Weighted Anderson clusters for the spin-½ Heisenberg sawtooth chain

Each cell n ∈ ℤ has spins aₙ and bₙ of length ½ (ħ = 1), and

H = Σₙ [aₙ·bₙ + bₙ·aₙ₊₁ + 2 aₙ·aₙ₊₁].

Bound the ground-state energy per cell, e, by sharing each coupling among its copies in a finite cluster, equally and then optimally.

Gaps come from the printed, rounded bounds.

If the translates of K add up to H, then e is at least K's lowest level. All bounds are verified and rounded outwards. On the consecutive sites a₁, b₁, a₂, equal shares give

K = a₁·b₁ + b₁·a₂ + 2 a₁·a₂.

For total spin ½, with a₁ + b₁ of length 0 or 1, the matrix is [[−3/4, −√3/4], [−√3/4, −5/4]]. The sectors of K begin at −1.5 for total spin ½ (2 multiplets) and 1 for 3/2 (1). So e ≥ −1.5.

On the consecutive sites a₁, b₁, a₂, b₂, a₃ (written a₁…a₃), equal shares give

K = (1/2) (a₁·b₁ + a₂·b₂ + b₁·a₂ + b₂·a₃) + a₁·a₂ + a₂·a₃.

The sectors of K begin at −1.221 for total spin ½ (5 multiplets), −0.948 for 3/2 (4) and 1 for 5/2 (1). The lowest is a root of 16λ³ + 24λ² + 3λ − 3. So e ≥ −1.221.

The lowest multiplet has ⟨a₁·b₁⟩ = −0.39 and ⟨a₂·b₂⟩ = 0.13; ⟨b₁·a₂⟩ = 0.13 and ⟨b₂·a₃⟩ = −0.39. To first order, moving part of a positive coupling to a copy with a higher mean raises the level. Optimizing and rounding gives

K = 0.35 a₁·b₁ + 0.65 a₂·b₂ + 0.65 b₁·a₂ + 0.35 b₂·a₃ + a₁·a₂ + a₂·a₃.

The sectors of K begin at −1.093 for total spin ½, −1.091 for 3/2 and 1 for 5/2. The lowest is a root of 1600λ³ + 2160λ² + 315λ − 147. So e ≥ −1.093.

Matrix-product states of bond dimension χ give e ≤ −0.935 (χ = 2), −0.971 (χ = 4), −0.978 (χ = 8), −0.981 (χ = 16) and −0.983 (χ = 32 to 48). For 13 of the 23 clusters tried, picked by their results, the table has the lower bound with equal shares, that level's total spin, and the bound with optimized shares. A gap is the distance to −0.983 as a fraction of |e| ≈ 0.983.

cluster | spins | states | equal shares | total spin | gap | optimized | gap | time
a₁b₁a₂ | 3 | 8 | −1.5 | ½ | 53% | −1.5 | 53% | 0.01 s
a₁…b₂ | 4 | 16 | −1.583 | 1 | 61% | −1.5 | 53% | 0.02 s
a₁…a₃ | 5 | 32 | −1.221 | ½ | 24% | −1.093 | 11% | 0.01 s
a₁…b₃ | 6 | 64 | −1.295 | 0 | 32% | −1.093 | 11% | 0.02 s
a₁…a₄ | 7 | 128 | −1.148 | ½ | 17% | −1.081 | 10% | 0.03 s
a₁…b₄ | 8 | 256 | −1.216 | 0 | 24% | −1.081 | 10% | 0.1 s
a₁…a₅ | 9 | 512 | −1.106 | 3/2 | 13% | −1.033 | 5.1% | 0.2 s
a₁…b₅ | 10 | 1024 | −1.161 | 1 | 18% | −1.033 | 5.1% | 0.6 s
a₁…a₆ | 11 | 2048 | −1.085 | ½ | 10% | −1.021 | 3.9% | 0.4 s
a₁…b₆ | 12 | 4096 | −1.131 | 0 | 15% | −1.021 | 3.9% | 1 s
a₁…a₇ | 13 | 8192 | −1.067 | ½ | 8.5% | −1.010 | 2.7% | 3 s
b₁…b₇ | 13 | 8192 | −1.134 | ½ | 15% | −1.021 | 3.9% | 4 s
a₁…b₇ | 14 | 16384 | −1.106 | 1 | 13% | −1.010 | 2.7% | 8 s

So −1.010 ≤ e ≤ −0.983. The lower bound comes from the row a₁…a₇, by a separate certificate that is not printed. Optimized, a₁…a₅ already beats the −1.067 of 13 spins with equal shares. The cluster b₁…b₇, which cuts a₁·b₁, a₁·a₂ on the left and b₇·a₈, a₇·a₈ on the right, leaves an optimized gap of 0.038, which is 1.4 times the 0.027 of a₁…a₇, which cuts b₀·a₁, a₀·a₁ on the left and a₇·b₇, a₇·a₈ on the right. On a₁…a₆ optimizing gains 0.064. With the rest kept equal, reweighting aₙ·bₙ and bₙ·aₙ₊₁ alone recovers 49% of the unrounded gain; aₙ·aₙ₊₁ alone, 15% (separate gains need not add up).

On a₁…b₇, the rounded shares below, listed from left to right, prove e ≥ −1.011. This cluster's −1.010 in the table above uses the shares before rounding. At the optimum, some state of the lowest level gives all copies of a term one mean. The means are uncertified.

term | copies' means at equal shares | new shares | common mean at the optimum | trial state
aₙ·bₙ | −0.06, 0.10, 0.16, 0.15, 0.17, 0.08, −0.44 | 0.04, 0.17, 0.24, 0.27, 0.19, 0.09, 0 | −0.112 | −0.119
bₙ·aₙ₊₁ | −0.001, −0.45, −0.38, −0.42, −0.42, −0.30 | 0.09, 0.19, 0.27, 0.24, 0.17, 0.04 | −0.112 | −0.119
aₙ·aₙ₊₁ | −0.65, −0.27, −0.39, −0.35, −0.34, −0.38 | 0.12, 0.36, 0.52, 0.52, 0.36, 0.12 | −0.393 | −0.373

Periodic rings have the uncertified energies per cell −1.0129 for 6 cells (below [−1.010, −0.983]), −0.9905 for 7 (inside) and −0.9991 for 8 (inside).

With coupling J on aₙ·aₙ₊₁, the cluster a₁…a₃ has these rounded best shares. The upper bounds use χ ≤ 16.

J | equal-share bound | shares of aₙ·bₙ | bₙ·aₙ₊₁ | aₙ·aₙ₊₁ | e ≥ | e ≤
0.5 | −0.856 | 0.4, 0.6 | 0.6, 0.4 | 0.25, 0.25 | −0.836 | −0.801
1 | −0.75 | 0.5, 0.5 | 0.5, 0.5 | 0.5, 0.5 | −0.75 | −0.749999
3 | −1.707 | 0.35, 0.65 | 0.65, 0.35 | 1.5, 1.5 | −1.563 | −1.385
4 | −2.198 | 0.35, 0.65 | 0.65, 0.35 | 2, 2 | −2.051 | −1.811